The order of the levels of a one-electron model of Cs

In the continuum in three dimensions, H = −½∇² + V(r) in atomic units, with V(r) = −(1 + 54/(1 + 3.7(e^(1.4r) − 1)))/r. The parameters are round model values. A level's label starts with its number of radial nodes plus ℓ + 1. In what order do the bound levels come, as 55 spin-½ particles fill them, and how short a proof does each step have?

Bounds are rounded outwards (lower ones down, upper ones up), and each staircase's heights away from the curve that it bounds, sometimes with an extra margin. Gaps between levels come from the printed numbers.

At a fixed energy ε, w = √r times the radial function obeys w″ = Qw in the variable ln r, with Q = (ℓ + ½)² + 2r²(V − ε). By Sturm's theorem its zeros count the sector's levels below ε, and raising Q can only remove zeros. So a staircase above Q can prove that one level is below ε, and a staircase below Q that the next is above. The table lists consecutive levels from a validated integration, leaving out the deepest, with the running number of states. It then gives the gap to the next level, between the middles of their intervals and relative to the lower one's binding energy, a separating ε, and the fewest steps found for the two staircases, with at most 60 each and round radii.

level | E between | states | gap | ε | steps
3d | −23.02 and −23.01 | 28 | 74% | −14 | 8 + 12
4s | −5.888 and −5.887 | 30 | 27% | – | none found
4p | −4.280 and −4.279 | 36 | 65% | −2.3 | 18 + 22
4d | −1.510 and −1.509 | 46 | 66% | −1 | 31 + 30
5s | −0.5169 and −0.5168 | 48 | 55% | – | none found
5p | −0.2342 and −0.2341 | 54 | 55% | −0.14 | 28 + 32
6s | −0.1058 and −0.1057 | 56 | 32% | – | none found
6p | −0.07148 and −0.07147 | 62 | 20% | – | none found
5d | −0.05749 and −0.05748 | 72 | 15% | – | none found
7s | −0.04899 and −0.04898 | 74 | – | – | –
In this model the 55 particles leave one place free in 6s.

Two of these pairs of staircases are written out below. On a step of height ±k², let a be k times its length in ln r. Then y = w′/w becomes k(y + k tanh a)/(k + y tanh a) for +k², and k(y − k tan a)/(k + y tan a) for −k². A finite first step starts w at y = k, and the last step adds a zero if it's entered with y < −k. A wall is an infinitely high step, which starts w at zero or ends the count. Each row gives the radius where a step ends, its height (proved in interval arithmetic), a, the new y and the zeros so far. The proof itself uses unrounded a and y.

For 3d < −14, Q = 6.25 − 2r + 28r² − 1080r/(37e^(1.4r) − 27), and a staircase above Q must give at least one zero:
r | height | a | y | zeros
0.072 | 6.26 | – | 2.502 | 0
0.12 | 0.67 | 0.4181 | 1.279 | 0
0.17 | −1.31 | 0.3987 | 0.5421 | 0
0.34 | −2.47 | 1.089 | −1.485 | 0
0.43 | −0.88 | 0.2203 | −2.627 | 0
0.56 | 2.72 | 0.4356 | −5.624 | 0
0.96 | 21.11 | 2.476 | 5.287 | 1
∞ | wall | – | – | 1

For 4s > −14, Q = 0.25 − 2r + 28r² − 1080r/(37e^(1.4r) − 27), and a staircase below Q must give at most three zeros:
r | height | a | y | zeros
0.00135 | 0.1 | – | 0.3162 | 0
0.0034 | −0.12 | 0.3200 | 0.1547 | 0
0.0058 | −0.37 | 0.3249 | −0.04625 | 0
0.0088 | −0.68 | 0.3438 | −0.3485 | 0
0.013 | −1.09 | 0.4074 | −0.9334 | 0
0.0205 | −1.78 | 0.6077 | −3.625 | 0
0.056 | −4.43 | 2.115 | −0.03851 | 1
0.082 | −5.84 | 0.9216 | −3.292 | 1
0.47 | −9.09 | 5.264 | 0.5790 | 3
0.6 | −5.93 | 0.5947 | −0.9200 | 3
0.79 | −1.91 | 0.3802 | −2.006 | 3
∞ | 6.08 | – | k ≈ 2.466 | 3

For 4p < −2.3, Q = 2.25 − 2r + 4.6r² − 1080r/(37e^(1.4r) − 27), and a staircase above Q must give at least three zeros:
r | height | a | y | zeros
0.015 | 2.26 | – | 1.503 | 0
0.025 | 0.72 | 0.4334 | 1.073 | 0
0.034 | −0.18 | 0.1305 | 0.7641 | 0
0.043 | −0.92 | 0.2253 | 0.4603 | 0
0.054 | −1.6 | 0.2881 | 0.07710 | 0
0.065 | −2.36 | 0.2848 | −0.3673 | 0
0.083 | −3.05 | 0.4269 | −1.285 | 0
0.17 | −4.04 | 1.441 | 4.281 | 1
0.225 | −7.16 | 0.7500 | 0.7179 | 1
0.61 | −8.22 | 2.859 | 1.670 | 2
0.73 | −7.15 | 0.4802 | 0.2093 | 2
0.84 | −5.94 | 0.3421 | −0.6390 | 2
0.95 | −4.58 | 0.2634 | −1.323 | 2
1.1 | −2.54 | 0.2336 | −2.121 | 2
1.3 | 0.46 | 0.1133 | −3.158 | 2
1.65 | 6.32 | 0.5994 | −5.552 | 2
2.6 | 26.12 | 2.324 | 8.193 | 3
∞ | wall | – | – | 3

For 4d > −2.3, Q = 6.25 − 2r + 4.6r² − 1080r/(37e^(1.4r) − 27), and a staircase below Q must give at most one zero:
r | height | a | y | zeros
0.046 | 2.18 | – | 1.476 | 0
0.063 | 1.06 | 0.3238 | 1.242 | 0
0.077 | 0.27 | 0.1043 | 1.038 | 0
0.09 | −0.39 | 0.09742 | 0.8403 | 0
0.105 | −1.06 | 0.1587 | 0.5975 | 0
0.12 | −1.66 | 0.1720 | 0.3458 | 0
0.135 | −2.18 | 0.1739 | 0.08296 | 0
0.15 | −2.64 | 0.1712 | −0.1962 | 0
0.17 | −3.17 | 0.2228 | −0.6150 | 0
0.195 | −3.71 | 0.2643 | −1.244 | 0
0.235 | −4.37 | 0.3900 | −2.784 | 0
0.54 | −5.26 | 1.908 | 0.8417 | 1
0.62 | −4.75 | 0.3011 | 0.1473 | 1
0.7 | −4.18 | 0.2481 | −0.3641 | 1
0.78 | −3.46 | 0.2013 | −0.7746 | 1
0.86 | −2.63 | 0.1583 | −1.119 | 1
0.94 | −1.71 | 0.1163 | −1.413 | 1
1.05 | −0.72 | 0.09390 | −1.770 | 1
1.2 | 0.75 | 0.1156 | −2.185 | 1
1.4 | 2.91 | 0.2630 | −2.604 | 1
1.85 | 6.05 | 0.6855 | −3.081 | 1
∞ | 14 | – | k ≈ 3.742 | 1